Bounds on the spin states of a square-planar d⁴ complex

The cluster has seven orbitals and eight electrons, with model parameters in eV:
- ion A: orbitals xz, yz, xy, z² and x²−y² at ε = −8.4, with x²−y² raised by 1.5; U = 5, J = 0.8
- ligand L: orbitals z² and x²−y² at ε = 0; no interaction
Each atom has Σ εᵢnᵢ + U Σ nᵢ↑nᵢ↓, plus Kanamori's (U − 5J/2)nᵢnⱼ − 2J Sᵢ·Sⱼ + J(c†ᵢ↑c†ᵢ↓cⱼ↓cⱼ↑ + h.c.) for each pair of its orbitals. The hopping −t Σσ (c†ᵢσ cⱼσ + h.c.) has t = 1 for A(z²)–L(z²); t = 1.7 for A(x²−y²)–L(x²−y²). Ligand orbitals are named after the d orbitals whose symmetry they share.

E(S) is this finite model's lowest energy with total spin S, measured from −18 eV, the rounded minimum without hopping. Which spin is lowest, and how much of the Hilbert space does a proof need?

Bounds are rounded outwards (lower ones down, upper ones up, after a tiny safety margin that can shift even round values). Unless stated otherwise, differences and percentages come from the printed numbers.

Write n(s) for an atom with n electrons and spin s. The atomic multiplets used below are
- A: 4(2) at −18; 4(1) at −14.8 and −13.678; 5(5/2) at −14.5; 5(3/2) at −11.4, −10.5 and −8.9; 5(1/2) at −9 and −8.1; 6(2) at −4.3 and −2.8; 6(1) at −1.1 and 0.4
- L: 0 for any filling

Sort the states of spin S into classes by the multiplet on each atom. If a state's parts have lengths xₖ, then ⟨H⟩ ≥ Σ fₖxₖ² − 2Σ τₖₗxₖxₗ, where fₖ is class k's atomic energy and τₖₗ, for l < k, is the norm of the hopping between two classes. So this comparison matrix's lowest eigenvalue bounds E(S) from below. H also conserves the parity of the electron count in each of {A(z²), L(z²)}, {A(x²−y²), L(x²−y²)}, A(xz), A(yz) and A(xy), so each parity sector can have its own matrix, and E(S) is at least the least of their bounds. Numerically a lowest state lies in (even, even, even, odd, odd) for S = 1, (odd, even, odd, odd, odd) for S = 2 and (even, odd, odd, odd, odd) for S = 3. There the matrix has 23 classes for S = 1, 10 classes for S = 2 and two classes for S = 3, of which the table lists the main ones.

class | A L | f | τ to earlier rows, S = 1 | τ to earlier rows, S = 2 | τ to earlier rows, S = 3 | x² at the bound, S = 2 | true weight
1 | 4(2) 4(0) | 0 | no such state | – | no such state | 0.796 | 0.801
2 | 4(1) 4(0) | 3.2 | – | no such state | no such state | – | –
3 | 5(5/2) 3(1/2) | 3.5 | no such state | 1.86 to 1 | – | 0.149 | 0.148
4 | 4(1) 4(0) | 4.322 | – | no such state | no such state | – | –
5 | 5(3/2) 3(1/2) | 6.6 | 0.792 to 2, 0.839 to 4 | 0.970 to 1 | no such state | 0.017 | 0.016
6 | 5(3/2) 3(1/2) | 7.5 | 1.96 to 2 | 1.52 to 1 | no such state | 0.030 | 0.028
7 | 5(1/2) 3(1/2) | 9 | 0.560 to 2, 0.593 to 4 | no such state | no such state | – | –
8 | 5(3/2) 3(1/2) | 9.1 | 1.81 to 4 | no such state | no such state | – | –
9 | 5(1/2) 3(1/2) | 9.9 | 1.39 to 2 | no such state | no such state | – | –
10 | 6(2) 2(1) | 13.7 | 1.84 to 5, 0.791 to 6, 0.791 to 8 | 0.632 to 3, 1.43 to 5, 0.775 to 6 | no such state | 0.001 | 0.001
11 | 6(2) 2(0) | 15.2 | no such state | 1.86 to 3, 0.243 to 5, 1.52 to 6 | no such state | 0.004 | 0.004
12 | 6(2) 2(1) | 15.2 | no such state | no such state | 1.70 to 3 | – | –
13 | 6(1) 2(0) | 16.9 | 1.17 to 5, 0.500 to 6, 1.17 to 7, 0.500 to 8, 0.500 to 9 | no such state | no such state | – | –
14 | 6(1) 2(0) | 18.4 | 0.198 to 5, 1.96 to 6, 0.140 to 7, 1.39 to 9 | no such state | no such state | – | –
the rest | … | … | … | … | … | 0.003 | 0.002

With their entries unrounded, the whole matrices' lowest eigenvalues are at least 1.8597, −1.2515 and 3.2579. Next, keep all states below a cut in f. Alone they give an upper bound. Keeping their coupling to the rest, whose own block is replaced by floors from its comparison matrix, gives a lower bound. For S = 2 the cuts keep 1, 5, 7, 47 and 81 of 140 states. The last row is a verified diagonalization, and the others took 1.5 s in all.

method | E(1) | E(2) | E(3)
classes by charge alone | ≥ 1.381 | ≥ −1.526 | ≥ 3.224
classes by multiplet | ≥ 1.078 | ≥ −1.523 | ≥ 3.164
classes by multiplet and parity | ≥ 1.726 | ≥ −1.252 | ≥ 3.257
cut at 1 eV | ≥ 1.726 | [−1.252, 0.001] | ≥ 3.257
cut at 3 eV | ≥ 1.726 | [−1.252, 0.001] | ≥ 3.257
cut at 6 eV | [1.726, 3.201] | [−1.252, −0.805] | [3.257, 3.501]
cut at 10 eV | [1.803, 2.043] | [−1.252, −1.137] | [3.257, 3.501]
cut at 16 eV | [1.904, 1.994] | [−1.229, −1.220] | [3.257, 3.258]
all states | [1.9132, 1.9133] | [−1.2284, −1.2283] | [3.2579, 3.2580]

For S = 2 the multiplet bound in the sector shown misses the last row's upper end by 0.0232 eV, or 1.9% of |E(2)|, which measures the gain from hopping. Making the true state's couplings between classes all negative accounts for 14% of the unrounded slack; that part is interference around loops of classes. Finer classes needn't help: for S = 1 and 3, splitting the charge classes by multiplet lowers the bound. The ground state is a quintet, as the same diagonalization puts the spins not shown at or above 3.55 eV, and the triplet is 3141.5 to 3141.7 meV higher. Given its upper bound, the rows down to classes by charge alone already exclude the other spins shown.

With every hopping scaled, the bound by multiplet and parity and a numerical eigenvector give these brackets.

factor | E(1) | E(2) | E(3) | width/|E(2)|
0.25 | [3.098, 3.110] | [−0.08937, −0.08922] | [3.48458, 3.48459] | 0.17%
0.5 | [2.803, 2.849] | [−0.3457, −0.3436] | [3.43857, 3.43858] | 0.61%
1.5 | [0.168, 0.548] | [−2.526, −2.443] | [2.96838, 2.96839] | 3.4%
2 | [−1.717, −1.114] | [−4.054, −3.868] | [2.58372, 2.58373] | 4.8%